Exactly solvable pieces for the SU(3) Heisenberg model on a bond-depleted simple cubic lattice, J = (1, 1/2, 3/4, 1/4)

SU(3) spins, each with three colours, sit on an infinite simple cubic lattice with 1/3 of its bonds removed. Its 3D cell has three sites (A, B, C), and B(1,−1,0) is B shifted by (1,−1,0) cells. Each cell's six bonds form four symmetry classes:
class 1, J₁ = 1: A–B, A–B(1,−1,0) (making chains)
class 2, J₂ = 1/2: A–C, A–C(1,−1,0) (making chains)
class 3, J₃ = 3/4: B–C(0,0,1) (making dimers)
class 4, J₄ = 1/4: A–B(1,0,0) (making dimers)
H = Σ J Pᵢⱼ counts each bond once, and Pᵢⱼ swaps two sites' colours. Bound the ground-state energy per site, e.

Decimal bounds are rounded outwards (lower ones down, upper ones up). Gaps and percentages come from the printed numbers.

Let pₖ be the mean of ⟨P⟩ over class k. The classes have 2/3, 2/3, 1/3 and 1/3 bonds per site, so e = (2/3)p₁ + (1/3)p₂ + (1/4)p₃ + (1/12)p₄. An operator inequality on a small piece, averaged over its symmetry copies, constrains p₁, p₂, p₃ and p₄ in any state. Minimizing e under such constraints gives a lower bound. A piece's sites are numbered as listed. The sum C of all swaps within a set equals Σ (column − row) over the boxes of its Young diagram, which has at most three rows, and subsets' diagrams combine by the Littlewood–Richardson rule. Diagrams are given by row lengths, in the order of the C terms.

Single bonds allow −1 ≤ p₁, p₂, p₃, p₄ ≤ 1, so e ≥ −4/3, with the optimum p = (−1, −1, −1, −1).

Stars.
(a) On the three-arm star {B, A, C(0,0,1), A(−1,1,0)}, P₁₂+P₁₃+P₁₄ = C(1…4) − C(2…4) has minimum −2, at [2,1,1] [2,1] (C = −2, 0), and next −1, at [3,1] [3] (C = 2, 3). Its bonds 1–2, 1–4 (class 1) and 1–3 (class 3) give 2p₁ + p₃ ≥ −2, which the last optimum's −3 violates.
(b) On the four-arm star {A, B, C, B(1,−1,0), C(1,−1,0)}, P₁₂+P₁₃+P₁₄+P₁₅ = C(1…5) − C(2…5) has minimum −2, at [2,2,1] [2,2] (C = −2, 0) and [3,1,1] [3,1] (C = 0, 2), and next −1, at [4,1] [4] (C = 5, 6). Its bonds 1–2, 1–4 (class 1) and 1–3, 1–5 (class 2) give 2p₁ + 2p₂ ≥ −2, which the last optimum's −4 violates.
(c) The four-arm star {B, A, A(−1,0,0), C(0,0,1), A(−1,1,0)} has the levels of (b). Its bonds 1–2, 1–5 (class 1), 1–4 (class 3) and 1–3 (class 4) give 2p₁ + p₃ + p₄ ≥ −2, which the last optimum's −4 violates.
By p₃ ≥ −1, (a), (b) and (c), e = (1/12)p₃ + (1/12)(2p₁ + p₃) + (1/6)(2p₁ + 2p₂) + (1/12)(2p₁ + p₃ + p₄) ≥ −1/12 − 1/6 − 1/3 − 1/6 = −3/4, now at p = (−1/2, −1/2, −1, 0).

Complete multipartite pieces.
(d) On the square {A, A(1,−1,0), B(1,−1,0), C(1,−1,0)} (opposite corners first), P₁₃+P₁₄+P₂₃+P₂₄ = C(1…4) − C(3,4) − C(1,2) has minimum −2, at [2,1,1] [2] [1,1] (C = −2, 1, −1) and [2,2] [2] [2] (C = 0, 1, 1), up to swapping like groups of sites, and next 0, for example at [2,1,1] [1,1] [1,1] (C = −2, −1, −1). Its bonds 1–3, 2–3 (class 1) and 1–4, 2–4 (class 2) give 2p₁ + 2p₂ ≥ −2, which the last optimum's −2 just meets.
They gain nothing, as p = (−1/2, −1/2, −1, 0) still satisfies the one inequality kept for these pieces.

Trial states give upper bounds.
A group of n sites, antisymmetrized in n colours, has P = −1 inside. Between groups of n and m sites with s colours in common, ⟨P⟩ = s/(nm).
Colour {A, B, C(0,0,1)} with 1,2,3, and repeat in every cell. Then p₁ = (−1 + 1/3)/2 = −1/3, p₂ = 1/3, p₃ = −1 and p₄ = 1/3, so e ≤ −1/3 < −0.3333.
Random colours have e = 4/9, and the trial state gains 7/9 on that.

Each row keeps the pieces above it, except in the last column. Gaps run from the exact fractions above to the −1/3 of the trial state, relative to that gain.
pieces added | inequalities kept for these pieces (the strongest for each left side) | e ≥ | gap | e ≥ from these and single bonds
single bonds | 8 | −1.3334 | 129% | −1.3334
stars | 20 | −0.7500 | 54% | −0.7500
complete multipartite pieces | 1 | −0.7500 | 54% | −1.0000
The last column also rests on:
  for complete multipartite pieces, e = (1/3)p₁ + (1/4)p₃ + (1/12)p₄ + (1/6)(2p₁ + 2p₂) ≥ −1/3 − 1/4 − 1/12 − 1/3 = −1
Of the inequalities kept in all rows together, 17 aren't printed above, as no bound in the table needs them.

So −0.7500 ≤ e ≤ −0.3333. The trial state leaves slack 0 in p₃ ≥ −1, 1/3 in (a), 2 in (b) and 2/3 in (c). Multiplied by 1/12, 1/12, 1/6 and 1/12, that is 0%, 7%, 80% and 13% of the gap of 5/12. With e ≤ −1/3, the inequalities above force p₁ ≤ 0.500.

With unweighted pieces alone, the bound depends on the number of colours as follows:
colours | inequalities that decide | e ≥
2 | 2p₁ + p₃ ≥ −1 (three-arm star); 2p₂ + p₃ ≥ −1 (three-arm star); 2p₁ + 2p₂ ≥ −1 (four-arm star); 2p₁ + p₃ + p₄ ≥ −1 (four-arm star) | −3/8
3 | p₃ ≥ −1 (bond); 2p₁ + p₃ ≥ −2 (three-arm star); 2p₁ + 2p₂ ≥ −2 (four-arm star); 2p₁ + p₃ + p₄ ≥ −2 (four-arm star) | −3/4
4 | p₁ ≥ −1 (bond); p₃ ≥ −1 (bond); 2p₁ + 2p₂ ≥ −3 (four-arm star); 2p₁ + p₃ + p₄ ≥ −3 (four-arm star) | −13/12
5 | p₁ ≥ −1 (bond); p₂ ≥ −1 (bond); p₃ ≥ −1 (bond); 2p₁ + 2p₂ + p₄ ≥ −4 (five-arm star) | −5/4
6 or 8 | p₁ ≥ −1 (bond); p₂ ≥ −1 (bond); p₃ ≥ −1 (bond); p₄ ≥ −1 (bond) | −4/3